Can one electron bind four equal nuclei as a square? Bounding the critical charge with a few certificates

An electron moves around these fixed nuclei, whose positions in bohr are R times these (x, y, z):
  1: charge 1 at (0.5, 0.5, 0)
  2: charge 1 at (−0.5, 0.5, 0)
  3: charge 1 at (−0.5, −0.5, 0)
  4: charge 1 at (0.5, −0.5, 0)
E(R) is the ground-state energy. In atomic units, without the constant repulsion between the nuclei, H = −∇²/2 + V, where V is the sum over the nuclei of −(charge)/(distance from the nucleus). Write Δ for ∇².

The nuclei repel with an energy C/R, where C, the sum of their inverse distances at R = 1, is just over 5.414. If every nucleus has charge Z ≤ 2 instead, and all distances are divided by Z, the total energy is Z²(E(R) + ZC/R). An atom and bare nuclei far apart have −Z²/2. So the shape is bound only if
  ZC < −R(E(R) + 1/2).
Variational calculations with many Gaussians find the right side largest near R = 2.4, where E ≈ −1.8793 makes it 3.310 (computed). So the condition can be met up to about Z = 0.611. The task is to prove, without a basis set, that the right side is at most K = 3.4 for every R up to 10.

A few values of R are enough. With lengths in units of R, R²H is the kinetic energy plus R times a fixed potential, so R²E(R) is a minimum of linear functions of R. It is therefore concave, and lies above its chords. It is 0 at R = 0. The claim is that it lies above the parabola −R²/2 − KR. If a proved bound E ≥ e puts it above by a margin
  m = R²(1/2 + e) + KR,
call √(2m) that point's radius. The chord between two points R₁ < R₂ stays above the parabola if R₂ − R₁ is at most the sum of their radii, since the tangent from each point touches the parabola one radius away. So it is enough to cover the range from 0 to 10 with intervals of these radii, the last of them centred at 10 or beyond.

The local energy of φ = exp(−S) is
  W = Hφ/φ = V + ΔS/2 − |∇S|²/2.
For any state ψ, integration by parts gives ⟨ψ|H − W|ψ⟩ = ∫|∇ψ − ψ∇φ/φ|²/2 ≥ 0, so E ≥ inf W (Barta's inequality). Here S must be finite inside the region. It may have cusps, but no kink across a surface, which would add a delta function to W. “Proved” means that W ≥ the bound was verified for all configurations by interval arithmetic on boxes, with 1/r as a coordinate far away, and with each pole bounded through its coefficient. Proved bounds on E, and their radii, are rounded down.

Terms that are alike share a coefficient, and are written as sums:
  Σ is over all the nuclei
  Σ_K is over the pairs (1, 2), (1, 4), (2, 3) and (3, 4), 1.0R apart
  Σ_L is over the pairs (1, 3) and (2, 4), 1.4R apart
  Σ_T is over the triples (1, 2, 3), (1, 4, 3), (2, 1, 4) and (2, 3, 4)
Inside a sum, a, b and d are the electron's distances from the first, second and third nucleus. So |∇a| = 1 and Δa = 2/a, and c = ∇a·∇b is the cosine of the angle between the directions to the two nuclei. Also r² = x² + y² + z².

Each new term in S comes from a scan of simple ones, with constants sized from the charges and the variational calculation at that R. Every candidate in turn is added, with all the coefficients roughly optimized, and one is picked by how much of the gap to the computed E it closes, with a penalty for its length. The other candidates shown are sampled afterwards, favouring those that gain, but leaving out any that beat it or nearly tie.

Round 1. Try R = 0.7. There E ≈ −4.17 (computed), which would allow a radius of 1.1. With only the term Σ(a), S loses too much of the margin. Try about 15 candidates for another term, including these:
  term | best bound | radius
  ln(Σ(1/(1 + a))) | −4.74 | 0.78
  ln(Σ(1/(3 + a)²)) | −4.58 | 0.87
  ln(Σ(1/(3 + a)⁴)) | −4.45 | 0.94
  ln(Σ(exp(−a))) | −4.30 | 1.0
Keep ln(Σ(exp(−a))).
With S = 0.03 Σ(a) − 2.4 ln(Σ(exp(−a))), E ≥ −4.31 is proved.
So m = 0.7²(1/2 − 4.31) + 3.4×0.7 ≈ 0.513, and the radius is at least 1.01, which reaches from 0 to 1.71. The intervals now reach R = 1.71.

Round 2. Step beyond the intervals by about the last radius, and try R = 2.6. There E ≈ −1.772 (computed), which would allow a radius of 0.69. The terms so far give at best −1.850 (computed), which loses too much of the margin. Try about 70 candidates for another term, including these:
  term | best bound | radius
  Σ(√(5 + a²)) | −1.836 | none
  Σ_K(1/(a + b)) | −1.833 | none
  Σ_L((a − b)⁴) | −1.808 | none
Keep Σ_L((a − b)⁴). That is still too low, so try about 70 candidates for another term, including these:
  term | best bound | radius
  Σ_T(ln(a + b + d)) | −1.793 | 0.45
  Σ_L(ln(a + b)) | −1.790 | 0.49
  Σ_L(1/(a² + b²)) | −1.801 | 0.30
Keep Σ_L(ln(a + b)).
With S = 0.235 Σ(a) − 0.83 ln(Σ(exp(−a))) − 0.0007 Σ_L((a − b)⁴) − 0.27 Σ_L(ln(a + b)), E ≥ −1.793 is proved.
So m = 2.6²(1/2 − 1.793) + 3.4×2.6 ≈ 0.0993, and the radius is at least 0.44, which reaches from 2.16 to 3.04. That leaves a hole between 1.71 and 2.16.

Round 3. Try R = 2, inside the hole. There E ≈ −2.144 (computed), which would allow a radius of 0.67.
With S = 0.236 Σ(a) − 0.99 ln(Σ(exp(−a))) − 0.0012 Σ_L((a − b)⁴) − 0.2 Σ_L(ln(a + b)), E ≥ −2.159 is proved.
So m = 2²(1/2 − 2.159) + 3.4×2 ≈ 0.164, and the radius is at least 0.57, which reaches from 1.43 to 2.57. The intervals now reach R = 3.04.

Round 4. Step beyond the intervals by about the last radius, and try R = 3.5. There E ≈ −1.422 (computed), which would allow a radius of 1.1. The terms so far give at best −1.452 (computed), which loses too much of the margin. Try about 70 candidates for another term, including these:
  term | best bound | radius
  Σ_K(1/(5 + ab)) | −1.446 | 0.79
  ln(Σ(exp(−2a))) | −1.437 | 0.92
  Σ_L(ln(5 + ab)) | −1.444 | 0.82
  Σ_K(ln(a² + b²)) | −1.451 | 0.71
Keep ln(Σ(exp(−2a))).
With S = 0.198 Σ(a) − 0.852 ln(Σ(exp(−a))) − 0.0003 Σ_L((a − b)⁴) − 0.3 Σ_L(ln(a + b)) + 0.04 ln(Σ(exp(−2a))), E ≥ −1.44 is proved.
So m = 3.5²(1/2 − 1.44) + 3.4×3.5 ≈ 0.385, and the radius is at least 0.87, which reaches from 2.63 to 4.37. The intervals now reach R = 4.37.

Round 5. Step beyond the intervals by about the last radius, and try R = 5. There E ≈ −1.103 (computed), which would allow a radius of 2.0.
With S = 0.167 Σ(a) − 0.87 ln(Σ(exp(−a))) − 0.00014 Σ_L((a − b)⁴) − 0.4 Σ_L(ln(a + b)) + 0.07 ln(Σ(exp(−2a))), E ≥ −1.127 is proved.
So m = 5²(1/2 − 1.127) + 3.4×5 ≈ 1.325, and the radius is at least 1.62, which reaches from 3.38 to 6.62. The intervals now reach R = 6.62.

Round 6. Step beyond the intervals by about the last radius, and try R = 8. There E ≈ −0.845 (computed), which would allow a radius of 3.2.
With S = 0.116 Σ(a) − 0.99 ln(Σ(exp(−a))) − 0.00003 Σ_L((a − b)⁴) − 0.5 Σ_L(ln(a + b)) + 0.1 ln(Σ(exp(−2a))), E ≥ −0.872 is proved.
So m = 8²(1/2 − 0.872) + 3.4×8 ≈ 3.39, and the radius is at least 2.6, which reaches from 5.4 to 10.6. The intervals now reach R = 10.6.

Round 7. The end of the range needs a certificate of its own, so try R = 10. There E ≈ −0.772 (computed), which would allow a radius of 3.7.
With S = 0.092 Σ(a) − 1.03 ln(Σ(exp(−a))) − 0.000011 Σ_L((a − b)⁴) − 0.5 Σ_L(ln(a + b)) + 0.1 ln(Σ(exp(−2a))), E ≥ −0.792 is proved.
So m = 10²(1/2 − 0.792) + 3.4×10 ≈ 4.80, and the radius is at least 3.09, which reaches from 6.91 to 13.09. The intervals now reach R = 13.09.

These 7 certificates prove E(R) ≥ −1/2 − 3.4/R for all R ≤ 10. So at none of those sizes can one electron bind this shape if 0.629 ≤ Z ≤ 2, where the lower end is just over K/C. In particular, H₄³⁺ is not bound in this shape at any of these sizes.